Weighted clusters for the spin-1/2 Heisenberg model on a bond-depleted body-centred cubic lattice, J = (−1, 0.2, −0.5)

Spins 1/2 sit on an infinite body-centred cubic lattice with 1/3 of its bonds removed. Its 3D cell has three sites (A1, A2, B), and A1(1,0,0) is A1 shifted by (1,0,0) cells. Each cell's eight bonds form three symmetry classes:
class 1, J₁ = −1: A1–A1(1,0,0), A2–A2(0,1,0) (making chains)
class 2, J₂ = 0.2: A1–A2, A1–A2(−1,1,0) (making chains)
class 3, J₃ = −0.5: A1–B, A1–B(−1,1,0), A2–B(0,0,−1), A2–B(−1,1,−1) (making one-dimensional strands)
H = Σ J Sᵢ·Sⱼ counts each bond once, with ħ = 1. Bound the ground-state energy per site, e.

Bounds are rounded outwards (lower ones down, upper ones up). Gaps and percentages come from the printed numbers.

Let c₁, c₂, c₃ be the means of ⟨S·S⟩ over each class. Then e = −(2/3)c₁ + (2/15)c₂ − (2/3)c₃. Adding angular momenta shows −c₁ ≥ −1/4 on a bond, −c₃ ≥ −1/4 on a bond and 2c₂ ≥ −1 on a two-arm star (A1, A2, A2(−1,1,0)). Multiplying by 2/3, 2/3 and 1/15 and summing gives e ≥ −0.4000.

Any state bounds e from above. These repeat a unit along the given cell vectors, perhaps with commuting or disjoint gates on top, so that interval arithmetic can evaluate them on the infinite lattice.
optimized unit | repeated by | e ≤
six unentangled spins | (1,0,0) (1,−1,2) (0,1,0) | −0.3666
six spins with 16 commuting gates exp(−iθSᶻSᶻ), one a bond, in local axes | (1,0,0) (1,−1,2) (0,1,0) | −0.3687
one 6-site cluster | (1,0,0) (1,−1,2) (0,1,0) | −0.3677
one 6-site cluster joined by one 4-site and one 2-site gate | (1,0,0) (1,−1,2) (0,1,0) | −0.3687

For Anderson's cluster bound, spread one cell's total couplings, −2 for c₁, 0.4 for c₂ and −2 for c₃, over the matching terms in a cluster, to make an operator W. Averaged over its symmetry copies, ⟨W⟩ = 3e in the ground state, so e ≥ λ/3 for its lowest eigenvalue λ. The weights can be tuned, and other terms added with weights that cancel over equivalent places, since neither changes that average. These are six of 50 clusters tried with tuned weights, each the best trade-off of bound and simplicity in its size range, except V, picked as a weaker contrast:
I, A1 with two of its six neighbours and three further sites: A1, A2, A2(−1,1,0), B(−1,1,−1), A2(−1,0,0), A2(0,1,0)
II, a class-1 bond with four of its ten neighbours and two further sites: A1, A1(1,0,0), A2, A2(0,1,0), B, B(0,1,0), A1(0,1,0), A1(1,−1,0)
III, a class-1 bond with six of its ten neighbours and two further sites: A1, A1(1,0,0), A2, A2(0,1,0), B, B(0,1,0), B(1,0,0), B(−1,1,0), A1(0,1,0), A1(1,−1,0)
IV, a class-1 bond with eight of its ten neighbours and two further sites: A1, A1(1,0,0), A2, A2(0,1,0), B, B(0,1,0), B(1,0,0), B(−1,1,0), A1(−1,0,0), A1(2,0,0), A1(0,1,0), A1(1,−1,0)
V, B with its four neighbours and eight further sites: B, A1, A2(0,0,1), A1(1,−1,0), A2(1,−1,1), B(1,−1,0), B(−1,1,0), A2, A1(1,−1,1), A1(1,0,0), A1(0,−1,0), A2(1,0,1), A2(0,−1,1)
VI, a class-1 bond with its ten neighbours and two further sites: A1, A1(1,0,0), A2, A2(0,1,0), B, B(0,1,0), A2(1,0,0), A2(−1,1,0), B(1,0,0), B(−1,1,0), A1(−1,0,0), A1(2,0,0), A1(0,1,0), A1(1,−1,0)

The table has certified lower bounds on e, with the number of free weights in brackets. The gap is from a row's best bound to the best trial state's energy, relative to that energy's magnitude, 0.3687.
cluster | sites | bonds by class | equal weights | tuned weights | added pair terms | added four-site terms | gap | seconds
I | 6 | 2+2+2 | −0.3828 | none free | none free | none free | 3.8% | <0.1
II | 8 | 2+4+4 | −0.3799 | −0.3795 (3) | none free | −0.3795 (4) | 2.9% | 0.1
III | 10 | 2+4+6 | −0.3781 | −0.3774 (4) | −0.3774 (6) | −0.3774 (7) | 2.4% | 0.2
IV | 12 | 4+4+6 | −0.3777 | −0.3762 (5) | −0.3756 (10) | not run | 1.9% | 0.6
V | 13 | 4+4+8 | −0.3787 | −0.3787 (1) | −0.3783 (3) | not run | 2.6% | 0.4
VI | 14 | 4+6+6 | −0.3766 | −0.3755 (6) | −0.3750 (20) | not run | 1.7% | 3
On VI, tuned weights close 14% of the gap from −0.3766 and added pair terms 6.3%. The 12 sites of IV beat the 13 of V by 0.0027.

Number the sites of IV from 1 to 12. Each row's terms share its weight evenly.
for | terms | equal weight | mean in a ground state of that W | tuned weight
c₁ | 1–2 | −0.5 | 0.249 | 0.06
c₁ | 1–9, 2–10 | −1 | 0.249 | −0.7
c₁ | 3–4 | −0.5 | 0.241 | −1.36
c₂ | 1–3, 2–4 | 0.2 | −0.316 | 0.23
c₂ | 3–12, 4–11 | 0.2 | −0.402 | 0.17
c₃ | 1–5, 2–6 | −2/3 | 0.250 | −0.01
c₃ | 1–8, 2–7 | −2/3 | 0.248 | −1
c₃ | 5–12, 6–11 | −2/3 | 0.245 | −0.99
Equal weights let c₂ be −0.402 on 3–12 but −0.316 on the equivalent 1–3. Tuning gives these two terms the weights 0.085 and 0.12, and both means become −0.340 in a mixture of the tuned W's lowest states. For total Sᶻ = 2, 3, 4, 5, 6, W's lowest levels are −1.1284, −1.1284, −1.1284, −1.0256, −0.9000, and no other sector goes below the least of them. With these rounded weights, interval Cholesky factorization proves W ≥ −1.1285, so e ≥ −0.3762.

That optimum still tells apart operators that the lattice makes equivalent. Added terms equalize the set below, the best of up to four tried, using one of the five further free weights.
added terms | mean beforehand | weight
S·S on 3–9, 4–10 | −0.276 | 0.08
S·S on 3–11, 4–12 | −0.305 | −0.08
The eight earlier weights are now 0.04, 0.04, −2.08, 0.23, 0.17, −0.99, −1, −0.01. With this rounding, W ≥ −1.1269, so e ≥ −0.3757, a gain of 0.0005. The table's −0.3756 comes from a separate certificate, with all ten free weights tuned to seven decimals.

The best lower bound is the table's entry for VI with added pair terms, whose certificate isn't printed. So −0.3750 ≤ e ≤ −0.3687, which is 0.0021 to 0.0084 below the unentangled state's −0.3666. Quantum Monte Carlo on 1200 sites at temperature 1/40 gives an uncertified −0.3693 ± 0.0001, 90% of the way from the lower bound to the upper.
uncertified mean | optimum of cluster VI | best trial state | difference × coefficient in e
c₁ | 0.2484 | 0.2479 | 0.0003
c₂ | −0.3237 | −0.2809 | 0.0057
c₃ | 0.2494 | 0.2491 | 0.0002
The last column adds up to 0.0062, which differs from cluster VI's gap of 0.0063 owing to rounding.

Retuning cluster IV, without added terms, at other values of J₃ gives these bounds, beside its uncertified means:
J₃ | e ≥ | c₁ | c₂ | c₃
−1.1 | −0.5755 | 0.25 | −0.33 | 0.25
−0.9 | −0.5090 | 0.25 | −0.33 | 0.25
−0.7 | −0.4425 | 0.25 | −0.34 | 0.25
−0.3 | −0.3101 | 0.25 | −0.35 | 0.25
−0.1 | −0.2450 | 0.25 | −0.36 | 0.24
0.3 | −0.3558 | 0.24 | −0.31 | −0.39
Used as a trial state at another J₃, the original ground state has energy e + ((4/3)c₃)(J₃ + 0.5), which can't be below that row's bound. Since e ≤ −0.3687, J₃ = −0.1 gives c₃ ≥ (−0.2450 + 0.3687)/(8/15) ≥ 0.231.